The lowest energy per electron in the attractive Hubbard model on the kagome strip

Spin-½ electrons move on an infinite one-dimensional lattice with sites A, B, C, D and E in each cell. Each cell's bonds, with the far end's cell offset in brackets, are of three types:
  α (spokes): A–B, A–C, A–D, A–E
  β (edges): B–D, C–E
  γ (edges): D–B(1), E–C(1)
Coordination numbers are 4 for A, and 3 for B, C, D and E.

  H = −Σ_bonds t T_ij + Σ_sites U d_i,

with T_ij = Σ_σ (c†_iσ c_jσ + h.c.), n_i = n_i↑ + n_i↓ and d_i = n_i↑ n_i↓. Here t = 1 and U = −1. What is the least x = x_c for which H + xN ≥ 0 at every electron number N? Then −x_c is the infimum of the energy per electron.

Bounds are rounded outwards (lower ones down, upper ones up), and Lanczos's values of Δ up. Percentages come from the printed bounds.

A lower bound on x_c. A pair of energy Δ shows that x_c ≥ −Δ/2. At wave number k the one-electron levels solve ε⁵ − (8 + 4 cos k)ε³ + (4 + 4 cos k)ε² + (14 + 16 cos k + 2 cos 2k)ε − 12 − 16 cos k − 4 cos 2k = 0. Apply 3 c†_A↑ c†_A↓ + 2 c†_B↑ c†_B↓ + 2 c†_C↑ c†_C↓ + 2 c†_D↑ c†_D↓ + 2 c†_E↑ c†_E↓, summed over the cells R with phase exp(ikR) at k = 0, to the empty lattice. Lanczos's recursion from this state has the diagonal elements −1, −65/41, ≈−0.95374, ≈−1.7509, ≈−1.1150 and squared couplings 13.12, ≈6.6593, ≈8.5071, ≈5.5447. Numbers marked ≈ are rounded from exact fractions, which the later steps use. Two vectors give Δ = −53/41 − √(144/1681 + 13.12) ≤ −4.9266, and further ones −5.7424, −6.1601 and −6.3192.
A larger basis has every configuration, up to translation, that H reaches in a few steps from a pair within one site. With 149 of them, the lowest Δ is about −6.447 at k = 0, −6.418 at π/6, −6.333 at π/3, −6.195 at π/2, −6.010 at 2π/3, −5.790 at 5π/6 and −5.615 at π. At k = 0 the proved bounds are:
steps | configurations | x_c is at least
1 | 21 | 2.5062
2 | 45 | 2.8940
3 | 75 | 3.1206
4 | 99 | 3.1768
6 | 149 | 3.2234
9 | 225 | 3.2424
12 | 299 | 3.2475
One electron at k = 0 has energy at most −3.2360, so x_c ≥ 3.236, which is no better.

An upper bound. Spread the terms of one cell of H + xN over equivalent places in a cluster operator h, or in several (I, II, …). The whole is then a positive sum of symmetric copies of these, so if the empty state is lowest in each, it is an exact ground state. The table has the least x for which this was proved, with each type of term's total shared equally and with the shares optimized. In equal sharing, each of several clusters counts once for every symmetric copy that it has per cell. The equivalent sites are B ~ C ~ D ~ E. Sites are named by position, so B1 is site B of cell 1.
row | sites | bonds | equal weights | optimized | excess over 3.2475 | seconds
(a) | A0 B0; B0 D0; D0 B1 | 1α; 1β; 1γ | 3.724 | 3.485 | 7.3% | <0.1
(b) | A0 B0 D0; A0 D0 B1 | 2α 1β; 1α 1γ | 5.025 | 3.411 | 5.0% | 0.1
(c) | A0 B0 D0; B0 D0 B1 | 2α 1β; 1β 1γ | 4.893 | 3.414 | 5.1% | 0.1
(d) | A0 B0 D0 B1 | 2α 1β 1γ | 3.698 | 3.375 | 3.9% | <0.1
(e) | A0 B0 D0 E0 B1 | 3α 1β 1γ | 3.851 | 3.352 | 3.2% | 0.1
(f) | D0 A1 B1 D1 B2 | 2α 1β 2γ | 4.327 | 3.352 | 3.2% | <0.1
(g) | A0 B0 C0 D0 E0 B1 | 4α 2β 1γ | 3.583 | 3.336 | 2.7% | 0.4
(h) | A0 B0 C0 D0 E0 B1 C1 | 4α 2β 2γ | 3.640 | 3.324 | 2.4% | 0.8

Row (a), with sites numbered from 1 as listed, has bonds α 12 in I, β 12 in II and γ 12 in III. At x = 3.49, take
  h on I = −4 T_12 − d_1 − 3.835 d_2 + 3.49 n_1 + 5.904 n_2.
  h on II = −2 T_12 − 0.082(d_1 + d_2)/2 + 4.028(n_1 + n_2)/2.
  h on III = −2 T_12 − 0.083(d_1 + d_2)/2 + 4.028(n_1 + n_2)/2.
With 1, 2, … electrons the lowest levels are all positive: about 0.52, 0.01, 7.67, 13.95 on I; 0.01, 0.007, 4.00, 7.97 on II; 0.01, 0.007, 4.00, 7.97 on III. So x_c ≤ 3.49. The table's 3.485 has a separate certificate, not shown, with less rounded coefficients.

Row (b) has bonds α 12 13, β 23 in I and α 12, γ 23 in II. At x = 3.42, take
  h on I = −2.134(T_12 + T_13)/2 − 2 T_23 − 0.561 d_1 − 2.03(d_2 + d_3)/2 + 1.836 n_1 + 6.995(n_2 + n_3)/2.
  h on II = −1.866 T_12 − 2 T_23 − 0.439 d_1 − 1.663 d_2 − 0.307 d_3 + 1.584 n_1 + 4.704 n_2 + 1.981 n_3.
The levels are all positive: about 0.15, 0.009, 2.93, 5.56, 10.59, 15.07 on I; 0.13, 0.02, 1.67, 3.14, 9.04, 14.13 on II. So x_c ≤ 3.42. The table's 3.411 has a separate certificate.

Row (d) has bonds α 12 13, β 23, γ 34. At x = 3.38, take
  h = −1.031 T_12 − 2.969 T_13 − 2 T_23 − 2 T_34 − d_1 − 0.913 d_2 − 2.864 d_3 − 0.223 d_4 + 3.38 n_1 + 3.362 n_2 + 8.258 n_3 + 1.9 n_4.
The levels are all positive: about 0.17, 0.01, 1.92, 3.66, 7.65, 11.14, 20.81, 28.80. So x_c ≤ 3.38. The table's 3.375 has a separate certificate.

Row (g) has bonds α 12 13 14 15, β 24 35, γ 46. At x = 3.34, take
  h = −0.626 T_12 − 1.178(T_13 + T_15)/2 − 2.196 T_14 − 2.334 T_24 + 0.334 T_35 − 2 T_46 − d_1 − 0.946 d_2 − 2.568 d_4 − 0.486 d_6 + 3.34 n_1 + 3.207 n_2 + 0.676(n_3 + n_5)/2 + 7.473 n_4 + 2.004 n_6.
The levels are all positive: about 0.004, 0.008, 0.01, 0.02, 0.75, 1.44, 3.52, 5.36, 9.00, 12.17, 21.00, 28.40. So x_c ≤ 3.34. The table's 3.336 has a separate certificate.

Row (h) is best, and equal weights reach only 3.583. Result: 3.2475 ≤ x_c ≤ 3.324. So no larger complex can lie more than 0.0765 per electron below the best of the trial states. The upper bound comes from row (h), by a separate certificate that is not shown.